Ternary alloy on the sodalite net: how to share the energy among clusters

The infinite sodalite net has sites (2,1,0), (1,2,0), (2,0,1), (0,2,1), (1,0,2), (0,1,2), repeated with periods (2,2,2), (2,−2,2) and (−2,2,2), with metric R² = x² + y² + z². Each site holds an atom X, Y or Z. An X or Y has the energy −μ, and a pair of them has V, labelled by its symmetry class and species. Z has no energy.

class | R² | example | pairs per site
1 | 2 | (2,1,0) to (1,2,0) | 2
2 | 4 | (2,−1,0) to (2,1,0) | 1

Bound the ground-state energy per site, E₀, for (V₁_XX, V₁_YY, V₁_XY, V₂_XX, V₂_YY, V₂_XY, μ_X, μ_Y) = (12, 6, 7, 3, 5, 1, 3, 6), (4, 1, 1, −1, 2, 1, 4, 6) and (8, 6, 2, 3, 3, 1, 11, 14).

With θ and P the fractions of sites and of ordered pairs that hold those species, the energy per site is E = 2V₁_XX P₁_XX + 2V₁_YY P₁_YY + 4V₁_XY P₁_XY + V₂_XX P₂_XX + V₂_YY P₂_YY + 2V₂_XY P₂_XY − μ_X θ_X − μ_Y θ_Y. If a cluster's energy ε averages to E over its symmetry images, then E₀ ≥ min ε. Equal shares divide each coefficient by the number of such terms in the cluster. Optimized shares, from a linear program, move weight between terms that are congruent under the lattice's symmetries. Consistent marginals also allow differences of congruent products that are not in H, which average to zero too. Every bound is checked exactly on all states. The clusters need not be nested, and a site's letter also stands for its value.

sites | cluster | terms in θ_X, θ_Y, P₁_XX, P₁_YY, P₁_XY, P₂_XX, P₂_YY, P₂_XY | states up to symmetry
4 | a (2,0,−1), b (2,−1,0), c (2,1,0), d (2,0,1) | 4, 4, 4, 4, 8, 2, 2, 4 | 21
5 | a (2,0,−1), b (2,1,0), c (1,2,0), d (3,2,0), e (2,0,1) | 5, 5, 4, 4, 8, 2, 2, 4 | 63
7 | a (2,0,−1), b (2,−1,0), c (2,1,0), d (1,2,0), e (3,2,0), f (2,3,0), g (2,0,1) | 7, 7, 8, 8, 16, 4, 4, 8 | 513
8 | a (−2,0,−1), b (2,0,−1), c (−2,−1,0), d (2,−1,0), e (−2,1,0), f (2,1,0), g (−2,0,1), k (2,0,1) | 8, 8, 8, 8, 16, 4, 4, 8 | 549

The 4-site cluster can be checked by hand. The table below lists its states up to symmetry, with their sums of the terms in θ_X, θ_Y, P₁_XX, P₁_YY, P₁_XY, P₂_XX, P₂_YY, P₂_XY, and their energies.
For (12, 6, 7, 3, 5, 1, 3, 6), equal shares for (θ_X, θ_Y, P₁_XX, P₁_YY, P₁_XY, P₂_XX, P₂_YY, P₂_XY) are (−3/4, −3/2, 6, 3, 7/2, 3/2, 5/2, 1/2), which gives ε₁ ≥ −7/4.
For (4, 1, 1, −1, 2, 1, 4, 6), equal shares are (−1, −3/2, 2, 1/2, 1/2, −1/2, 1, 1/2), which gives ε₂ ≥ −3.
For (8, 6, 2, 3, 3, 1, 11, 14), equal shares are (−11/4, −7/2, 4, 3, 1, 3/2, 3/2, 1/2), which gives ε₃ ≥ −25/4.

abcd | sums of its terms | 4ε₁ | 2ε₂ | 4ε₃
ZZZZ | 0, 0, 0, 0, 0, 0, 0, 0 | 0 | 0 | 0
ZZZX | 1, 0, 0, 0, 0, 0, 0, 0 | −3 | −2 | −11
ZZZY | 0, 1, 0, 0, 0, 0, 0, 0 | −6 | −3 | −14
ZZXX | 2, 0, 1, 0, 0, 0, 0, 0 | 18 | 0 | −6
ZZXY | 1, 1, 0, 0, 1, 0, 0, 0 | 5 | −4 | −21
ZZYY | 0, 2, 0, 1, 0, 0, 0, 0 | 0 | −5 | −16
ZXXZ | 2, 0, 0, 0, 0, 1, 0, 0 | 0 | −5 | −16
ZXXX | 3, 0, 2, 0, 0, 1, 0, 0 | 45 | 1 | 5
ZXXY | 2, 1, 0, 0, 2, 1, 0, 0 | 22 | −6 | −22
ZXYZ | 1, 1, 0, 0, 0, 0, 0, 1 | −7 | −4 | −23
ZXYX | 2, 1, 1, 0, 1, 0, 0, 1 | 28 | −1 | −14
ZXYY | 1, 2, 0, 1, 1, 0, 0, 1 | 13 | −5 | −21
ZYYZ | 0, 2, 0, 0, 0, 0, 1, 0 | −2 | −4 | −22
ZYYX | 1, 2, 0, 0, 2, 0, 1, 0 | 23 | −4 | −25
ZYYY | 0, 3, 0, 2, 0, 0, 1, 0 | 16 | −5 | −12
XXXX | 4, 0, 4, 0, 0, 2, 0, 0 | 96 | 6 | 32
XXXY | 3, 1, 2, 0, 2, 1, 0, 1 | 69 | 1 | 1
XXYY | 2, 2, 1, 1, 2, 0, 0, 2 | 50 | −1 | −10
XYYX | 2, 2, 0, 0, 4, 1, 1, 0 | 54 | −5 | −22
XYYY | 1, 3, 0, 2, 2, 0, 1, 1 | 43 | −4 | −13
YYYY | 0, 4, 0, 4, 0, 0, 2, 0 | 44 | −4 | 4

For (12, 6, 7, 3, 5, 1, 3, 6), take species Y at (3,2,0), (0,1,2), (2,0,3); species X at (1,2,0), (2,0,1), (0,3,2); otherwise species Z, with periods (4,0,0), (0,4,0), (0,0,4) (12-site cell). Its moments (θ_X, θ_Y, P₁_XX, P₁_YY, P₁_XY, P₂_XX, P₂_YY, P₂_XY) are (1/4, 1/4, 0, 0, 0, 0, 0, 1/4), so E₀ ≤ −7/4. The table gives a lowest state of each cluster under equal shares, and its lower bounds. Gaps, in brackets, are relative to the ordering energy (a uniformly random configuration’s energy minus this one’s), 47/9 + 7/4 = 251/36. Consistent marginals gain nothing over optimized shares on these clusters. An entry “same” repeats the bound to its left.

sites | lowest state | equal | optimized
4 | ZXYZ | −7/4 | same
5 | XZXYY | −13/5 (12%) | −2 (3.6%)
7 | XZZXYZY | −29/14 (4.6%) | −7/4
8 | ZZXXYYZZ | −7/4 | same

So E₀ = −7/4. On 5 sites equal shares pick XZXYY, which, averaged over the cluster's symmetries, gives ⟨bʸ⟩ = 0 but ⟨aʸ⟩ = 1/2 (aˣ is 1 if a holds X, and otherwise 0), although these are congruent.

For (4, 1, 1, −1, 2, 1, 4, 6), take species Y at (1,2,0), (0,3,2), (2,0,3); species Z at (3,2,0), (2,0,1), (0,1,2); otherwise species X, with periods (4,0,0), (0,4,0), (0,0,4) (12-site cell). Its moments are (1/2, 1/4, 0, 0, 1/4, 1/2, 0, 0), so E₀ ≤ −3. Gaps, in brackets, are relative to the ordering energy, −13/9 + 3 = 14/9. Consistent marginals gain nothing over optimized shares on these clusters.

sites | lowest state | equal | optimized
4 | ZXXY | −3 | same
5 | XZXXX | −21/5 (77%) | −3
7 | XYZXXYX | −7/2 (32%) | −3
8 | ZZXXXXYY | −3 | same

So E₀ = −3. On 5 sites equal shares pick XZXXX, which gives ⟨bˣ⟩ = 0 but ⟨aˣ⟩ = 1.

For (8, 6, 2, 3, 3, 1, 11, 14), take species X at (1,2,0), (0,1,2), (2,0,3); species Z at (3,2,0), (2,0,1), (0,3,2); otherwise species Y, with periods (4,0,0), (0,4,0), (0,0,4) (12-site cell). Its moments are (1/4, 1/2, 0, 0, 1/4, 0, 1/2, 0), so E₀ ≤ −25/4. Gaps, in brackets, are relative to the ordering energy, −31/9 + 25/4 = 101/36. Consistent marginals gain nothing over optimized shares on these clusters.

sites | lowest state | equal | optimized
4 | ZYYX | −25/4 | same
5 | XZXYY | −9 (98%) | −20/3 (15%)
7 | YXZYYXY | −107/14 (50%) | −25/4
8 | ZZYYYYXX | −25/4 | same

So E₀ = −25/4.

The linear programs for the two largest clusters took 0.2 s on 7 sites and 0.2 s on 8 sites.